The anatomy of a DQG certificate for HNNNH with its H1–N1–N2–N3 dihedral at 180°, (5e, 5o)

The model geometry is C2, with these bond lengths in Å: N1–N2, N2–N3 1.24; N1–H1, N3–H2 1.02. Angles: N3–N2–N1 133°, H1–N1–N2 110°. Dihedral: N3–N2–N1–H1 161°. From there the two halves turn rigidly about N1–N2, until the dihedral H1–N1–N2–N3 is 180°. H is the Coulomb Hamiltonian of 5 electrons in the 5 natural orbitals of a doublet CASSCF/cc-pVDZ solution, with 9 inner orbitals kept full. This finite model is defined by its integrals in double precision, and its lower bounds say nothing about the continuum.

Orbitals (main atomic weights):
1: σ(N1–N2); N1 2p 46%, N2 2p 38%
2: π(N1–N2); N1 2p 52%, N2 2p 41%
3: π*(N2–N3); N3 2p 56%, N2 2p 20%
4: π*(N–N); N2 2p 46%, N1 2p 38%
5: σ*(N1–N2); N1 2p 36%, N2 2p 28%, N2 2s 18%

The determinant Φ with occupations |22100⟩ and unpaired spins up lies at −164.3739 hartree. E is H's lowest doublet eigenvalue, in millihartree (mEh) from there, and −E will be called the correlation energy. Which spin and symmetry blocks of the D, Q and G conditions carry the lower bound, and which squares hold its slack?

Energy bounds are rounded outwards (lower ones down, upper ones up). The gaps and percentages that follow come from the printed numbers, except the channels' shares in Φ and Ψ, which are rounded to add up to 100%.

⟨H⟩ is linear in the one- and two-electron density matrices (the moments), so its minimum under conditions that every state obeys is a lower bound, here certified in interval arithmetic. The minimizing moments are called the optimum. With annihilators a, occupations n = a†a and their total N, ⟨B†B⟩ ≥ 0 for any linear combination B of monomials aa (D), a†a† (Q) or a†a (G). For aaa (T1) or a†aa (T2), the three-electron terms cancel in ⟨B†B + BB†⟩ ≥ 0. T2′ is ⟨B†B + CC†⟩ ≥ 0, where C is of type a†aa and B adds single annihilators to it. The moments are averaged over the doublet (Φ's and Ψ's below, too), and obey the sum rules ⟨S²⟩ = 3/4 and ⟨X(N − 5)⟩ = 0 for X = 1 or a†a. So the 5 electrons form 4 singlet and 6 triplet pairs, as do the 5 holes. The singlet operators are P(p,q) = (a_p↑a_q↓ + a_q↑a_p↓)/√2, P(p,p) = a_p↑a_p↓ and C(p,q) = (a†_p↑a_q↑ + a†_p↓a_q↓)/√2, and the triplets are represented by R(p,q) = a_p↑a_q↑ and M(p,q) = a†_p↑a_q↓. Each condition thus splits into a singlet and a triplet channel, which are matrices with a row for each operator.

Full CI (75 doublet functions) gives a state Ψ with the leading weights |22100⟩ 0.950, |20120⟩ 0.023, |11111⟩ 0.0099, |20210⟩ 0.0053, |02102⟩ 0.0040, |21110⟩ 0.0017 and occupations 1.978, 1.928, 1.003, 0.069, 0.022. Ψ proves E ≤ −74.438 and is numerically exact, so a lower bound's gap to that is its own slack. DQG gives E ≥ −81.62 in 0.05 s, a gap of 7.182 mEh, or 9.6% of the correlation energy.

The multipliers found write H − L = Σ w B†B, with L the bound and w ≥ 0 in mEh, up to the sum rules and the spin average. So in Φ the squares add up to −L = 81.62 mEh. These are the largest, with the leading terms of each normalized B (all such details are uncertified).
block | terms of B that annihilate Φ | its other terms | w | ⟨B†B⟩ in Φ | product
G singlet | 0.84 C(1,5) + 0.41 C(2,4) + 0.16 C(3,5) + … | 0.16 C(4,2) + 0.11 C(5,1) − 0.10 C(3,3) + 0.07 C(3,2) + 0.05 C(4,3) + … | 1340 | 0.041 | 54.9
G triplet | 0.49 M(5,5) + 0.47 M(1,5) + 0.45 M(1,1) + … | −0.07 M(4,2) − 0.05 M(5,1) − 0.03 M(3,2) − 0.02 M(4,3) − 0.02 M(3,3) + … | 640 | 0.0080 | 5.12
G triplet | 0.65 M(1,5) − 0.42 M(1,1) − 0.38 M(5,5) + … | −0.06 M(5,1) − 0.05 M(4,2) − 0.05 M(3,3) − 0.03 M(5,2) − 0.02 M(3,2) + … | 474 | 0.0083 | 3.93
D singlet | 0.89 P(5,5) + 0.36 P(4,4) + 0.22 P(3,3) + … | 0.08 P(2,2) + 0.08 P(1,1) + 0.02 P(2,3) + … | 241 | 0.013 | 3.13
That is 82% of the sum.

In Ψ they add up to the gap, and the bound would be exact if every B annihilated Ψ. These are the largest there.
block | terms of B that annihilate Φ | its other terms | w | ⟨B†B⟩ in Ψ | product
G singlet | 0.84 C(1,5) + 0.41 C(2,4) + 0.16 C(3,5) + … | 0.16 C(4,2) + 0.11 C(5,1) − 0.10 C(3,3) + 0.07 C(3,2) + 0.05 C(4,3) + … | 1340 | 0.00070 | 0.938
G triplet | 0.83 M(1,4) − 0.39 M(1,5) + 0.19 M(2,5) + … | −0.08 M(3,3) − 0.06 M(5,2) + 0.03 M(5,1) + 0.02 M(4,3) − 0.02 M(4,1) + … | 345 | 0.0021 | 0.725
G triplet | 0.65 M(1,5) − 0.42 M(1,1) − 0.38 M(5,5) + … | −0.06 M(5,1) − 0.05 M(4,2) − 0.05 M(3,3) − 0.03 M(5,2) − 0.02 M(3,2) + … | 474 | 0.0013 | 0.616
G singlet | 0.59 C(2,4) − 0.46 C(1,5) − 0.32 C(2,5) + … | −0.20 C(3,3) + 0.09 C(1,1) + 0.06 C(4,2) + 0.05 C(4,3) + 0.05 C(3,2) + … | 374 | 0.0014 | 0.524
That is 39% of the sum.

Each channel's share of those two sums, over all its squares before rounding, and the bound without it:
channel | rows | in Φ | in Ψ | E ≥ without it | factor on the gap
D singlet | 15 | 6% | 7% | −84.80 | ×1.44
D triplet | 10 | < 1% | 6% | −82.39 | ×1.11
Q singlet | 15 | 6% | 15% | −84.46 | ×1.40
Q triplet | 10 | < 1% | 2% | −81.63 | ×1.00
G singlet | 25 | 73% | 43% | −239.2 | ×22.9
G triplet | 25 | 15% | 27% | −87.32 | ×1.79

Without the G singlet, the optimum violates G, for example on orbitals 1 [σ(N1–N2)], 2 [π(N1–N2)], 4 [π*(N–N)] and 5 [σ*(N1–N2)]. Take B₁ = a†₅↑a₁↑, B₂ = a†₂↑a₄↑ and B₃ = a†₂↓a₄↓.
rounded mean of | Ψ | optimum
B₁†B₁ = n₁↑(1−n₅↑) = n₁↑ − n₁↑n₅↑ | 0.988 | 0.935
B₂†B₂ = (1−n₂↑)n₄↑ = n₄↑ − n₂↑n₄↑ | 0.032 | 0.060
B₃†B₃ = (1−n₂↓)n₄↓ = n₄↓ − n₂↓n₄↓ | 0.032 | 0.060
B₁†B₂ = a†₁↑a₅↑a†₂↑a₄↑ = −a†₁↑a†₂↑a₅↑a₄↑ | −0.037 | −0.220
B₁†B₃ = a†₁↑a₅↑a†₂↓a₄↓ = −a†₁↑a†₂↓a₅↑a₄↓ | −0.056 | −0.223
B₂†B₃ = a†₄↑a₂↑a†₂↓a₄↓ = −a†₂↓a†₄↑a₄↓a₂↑ | 0.004 | −0.002
For B = B₁ + 2B₂ + 2B₃, the last column gives ⟨B†B⟩ = 0.935 + 4×0.060 + 4×0.060 − 4×0.220 − 4×0.223 − 8×0.002 = −0.373, against 0.904 in Ψ.

Without the G triplet, the optimum violates G, for example on orbitals 1 [σ(N1–N2)] and 5 [σ*(N1–N2)]. Take B₁ = a†₁↑a₁↓ and B₂ = a†₅↑a₅↓.
rounded mean of | Ψ | optimum
B₁†B₁ = (1−n₁↑)n₁↓ = n₁↓ − n₁↑n₁↓ | 0.006 | 0.002
B₂†B₂ = (1−n₅↑)n₅↓ = n₅↓ − n₅↑n₅↓ | 0.006 | 0.001
B₁†B₂ = a†₁↓a₁↑a†₅↑a₅↓ = a†₁↓a†₅↑a₅↓a₁↑ | −0.005 | −0.006
In the last column the cross term's size exceeds the Cauchy–Schwarz limit √(0.002×0.001) = 0.001. For B = B₁ + B₂, ⟨B†B⟩ = 0.002 + 0.001 − 2×0.006 = −0.009, against 0.002 in Ψ.

Without the D singlet, the optimum violates D, for example on orbitals 3 [π*(N2–N3)] and 4 [π*(N–N)]. Take B₁ = a₄↓a₄↑ and B₂ = a₃↓a₃↑.
rounded mean of | Ψ | optimum
B₁†B₁ = n₄↑n₄↓ | 0.025 | 0.030
B₂†B₂ = n₃↑n₃↓ | 0.006 | 0.004
B₁†B₂ = a†₄↑a†₄↓a₃↓a₃↑ | 0.000 | −0.057
In the last column the cross term's size exceeds the Cauchy–Schwarz limit √(0.030×0.004) = 0.011. For B = B₁ + B₂, ⟨B†B⟩ = 0.030 + 0.004 − 2×0.057 = −0.080, against 0.031 in Ψ.

Without the Q singlet, the optimum violates Q, for example on orbitals 2 [π(N1–N2)] and 3 [π*(N2–N3)]. Take B₁ = a†₂↑a†₂↓ and B₂ = a†₃↑a†₃↓.
rounded mean of | Ψ | optimum
B₁†B₁ = (1−n₂↑)(1−n₂↓) = 1 − n₂↑ − n₂↓ + n₂↑n₂↓ | 0.029 | 0.029
B₂†B₂ = (1−n₃↑)(1−n₃↓) = 1 − n₃↑ − n₃↓ + n₃↑n₃↓ | 0.003 | −0.001
B₁†B₂ = a₂↓a₂↑a†₃↑a†₃↓ = a†₃↑a†₃↓a₂↓a₂↑ | −0.001 | −0.048
The last column's −0.001 for B₂ is already impossible, and the cross term makes it worse. For B = B₁ + B₂, ⟨B†B⟩ = 0.029 − 0.001 − 2×0.048 = −0.068, against 0.030 in Ψ.

Without the D triplet, the optimum violates D, for example on orbitals 1 [σ(N1–N2)] and 5 [σ*(N1–N2)]. For B = a₅↑a₁↑, B†B = n₁↑n₅↑ has the mean 0.0013 in Ψ, but −0.0004 in that optimum.

Adding three-index channels to DQG, one at a time:
added | rows | E ≥ | gap closed | seconds
T1 doublet | 40 | −76.253 | 75% | 0.07
T1 quartet | 10 | −80.25 | 19% | 0.06
T2′ doublet | 130 | −74.705 | 96% | 0.3
T2′ quartet | 50 | −77.41 | 59% | 0.08
all four | 230 | −74.689 | 97% | 0.4